The spectral gap from a supersymmetric partner

(a) On the line let W = (3/2) tanh³x + tanh x − 1/4 and H₋ = −d²/dx² + W² − W′. Bound the gap Δ above its ground state.
(b) As in (a), with W = (3/2) tanh³x + tanh x − 3/4.

Bounds are rounded outwards (lower ones down, upper ones up). Percentages come from the rounded numbers as printed.

(a) With Q = d/dx + W, H₋ = Q†Q annihilates the normalizable exp(−∫W). QQ† has the same spectrum without that zero, so Δ is the lowest level of H = QQ† = −d²/dx² + V, with V = W² + W′. Put t = tanh x ∈ (−1, 1), so that t′ = 1 − t² and V = 9t⁶/4 − 3t⁴/2 − 3t³/4 + 9t²/2 − t/2 + 17/16, which tends to 121/16 on the left and 81/16 on the right.

The Bakry–Émery bound Δ ≥ inf 2W′ says nothing, as 2W′ = −9t⁴ + 7t² + 2 gets down to 0.

For real w(x), integrating ‖ψ′ + wψ‖² by parts gives H = A†A + U, with A = d/dx + w and U = V + w′ − w². As A†A ≥ 0, Δ ≥ inf U, and a number lies under U if the difference can be written with no negative term.

With w = at, U = 9t⁶/4 − 3t⁴/2 − 3t³/4 + (−a² − a + 9/2)t² − t/2 + a + 17/16, and inf U is largest near a = 1.34. For w = 7t/5,
  w′ = 7/5 − 7t²/5 and w² = 49t²/25
  U = 9t⁶/4 − 3t⁴/2 − 3t³/4 + 57t²/50 − t/2 + 197/80
  U − 23/10 = (5/13)(t − 13/20)² + t²(t − 2/3)²[(9/4)(t + 2/3)² + 1/2] + t²(173/1950 − t/12) ≥ 0
so Δ ≥ 23/10 = 2.3.

With w = bt + a, U = 9t⁶/4 − 3t⁴/2 − 3t³/4 + (−b² − b + 9/2)t² − (2ab + 1/2)t − a² + b + 17/16, and inf U is largest near a = −0.228 and b = 1.60. For w = 8t/5 − 9/40,
  w′ = 8/5 − 8t²/5 and w² = 64t²/25 − 18t/25 + 81/1600
  U = 9t⁶/4 − 3t⁴/2 − 3t³/4 + 17t²/50 + 11t/50 + 4179/1600
  U − 77/30 = (t + 1/4)²[(9/4)(t² − t/4 − 7/20)² + (57/160)(t − 3/4)² + 43/25600] + (3773/245760 − 103t/10240) ≥ 0
so Δ ≥ 77/30 > 2.5666.

No orthogonality is needed for an upper bound on the partner. Take ψ = φ = e^(3x/10) (sech x)^(17/10), so that ψ′/φ = 3/10 − 17t/10. Averaging over the normalized φ², (n + 17/5)⟨tⁿ⁺¹⟩ = n⟨tⁿ⁻¹⟩ + (3/5)⟨tⁿ⟩, so ⟨t⟩ = 3/17, ⟨t²⟩ = 47/187, ⟨t³⟩ = 157/1683, ⟨t⁴⟩ = 71/561 and ⟨t⁶⟩ = 451/5661. Then
  kinetic = ⟨289t²/100 − 51t/50 + 9/100⟩ = 799/1100 − 9/50 + 9/100 = 7/11
  potential = ⟨9t⁶/4 − 3t⁴/2 − 3t³/4 + 9t²/2 − t/2 + 17/16⟩ = 451/2516 − 71/374 − 157/2244 + 423/374 − 3/34 + 17/16 = 672437/332112
and Δ ≤ 7/11 + 672437/332112 < 2.6611.

So 2.5666 ≤ Δ ≤ 2.6611, a gap of 3.6% of Δ itself. Numerically (uncertified) Δ ≈ 2.65801. On the same scale the lower bounds 2.3000 and 2.5666 miss it by 13% and 3.4%, and the upper by 0.12%.

(b) Put t = tanh x ∈ (−1, 1), so that t′ = 1 − t² and V = 9t⁶/4 − 3t⁴/2 − 9t³/4 + 9t²/2 − 3t/2 + 25/16, which tends to 169/16 on the left and 49/16 on the right.

The Bakry–Émery bound Δ ≥ inf 2W′ says nothing, as 2W′ = −9t⁴ + 7t² + 2 gets down to 0.

With w = at, U = 9t⁶/4 − 3t⁴/2 − 9t³/4 + (−a² − a + 9/2)t² − 3t/2 + a + 25/16, and inf U is largest near a = 0.663. For w = 2t/3,
  w′ = 2/3 − 2t²/3 and w² = 4t²/9
  U = 9t⁶/4 − 3t⁴/2 − 9t³/4 + 61t²/18 − 3t/2 + 107/48
  U − 31/16 = (t − 2/3)²[(t − 1/3)²[(9/4)(t + 1)² + 367/224] + (81/224)(t + 19/27)²] + (t/54 + 13/648) ≥ 0
so Δ ≥ 31/16 = 1.9375.

With w = bt + a, U = 9t⁶/4 − 3t⁴/2 − 9t³/4 + (−b² − b + 9/2)t² − (2ab + 3/2)t − a² + b + 25/16, and inf U is largest near a = −0.693 and b = 1.33. For w = 13t/10 − 2/3,
  w′ = 13/10 − 13t²/10 and w² = 169t²/100 − 26t/15 + 4/9
  U = 9t⁶/4 − 3t⁴/2 − 9t³/4 + 151t²/100 + 7t/30 + 1741/720
  U − 477/200 = (t − 5/6)²[(9/4)t²(t + 5/6)² + (13/8)(t + 11/78)² + 129/10400] + (1/64)(t − 1/3)² + 17/64800 ≥ 0
so Δ ≥ 477/200 = 2.385.

Take ψ = φ = e^(5x/6) (sech x)^(3/2), so that ψ′/φ = 5/6 − 3t/2. Averaging over the normalized φ², (n + 3)⟨tⁿ⁺¹⟩ = n⟨tⁿ⁻¹⟩ + (5/3)⟨tⁿ⟩, so ⟨t⟩ = 5/9, ⟨t²⟩ = 13/27, ⟨t³⟩ = 31/81, ⟨t⁴⟩ = 253/729 and ⟨t⁶⟩ = 1835/6561. Then
  kinetic = ⟨9t²/4 − 5t/2 + 25/36⟩ = 13/12 − 25/18 + 25/36 = 7/18
  potential = ⟨9t⁶/4 − 3t⁴/2 − 9t³/4 + 9t²/2 − 3t/2 + 25/16⟩ = 1835/2916 − 253/486 − 31/36 + 13/6 − 5/6 + 25/16 = 25001/11664
and Δ ≤ 7/18 + 25001/11664 = 29537/11664 < 2.5324.

So 2.3850 ≤ Δ ≤ 2.5324, a gap of 5.8% of Δ itself. Numerically (uncertified) Δ ≈ 2.53000. On the same scale the lower bounds 1.9375 and 2.3850 miss it by 23% and 5.7%, and the upper by 0.095%.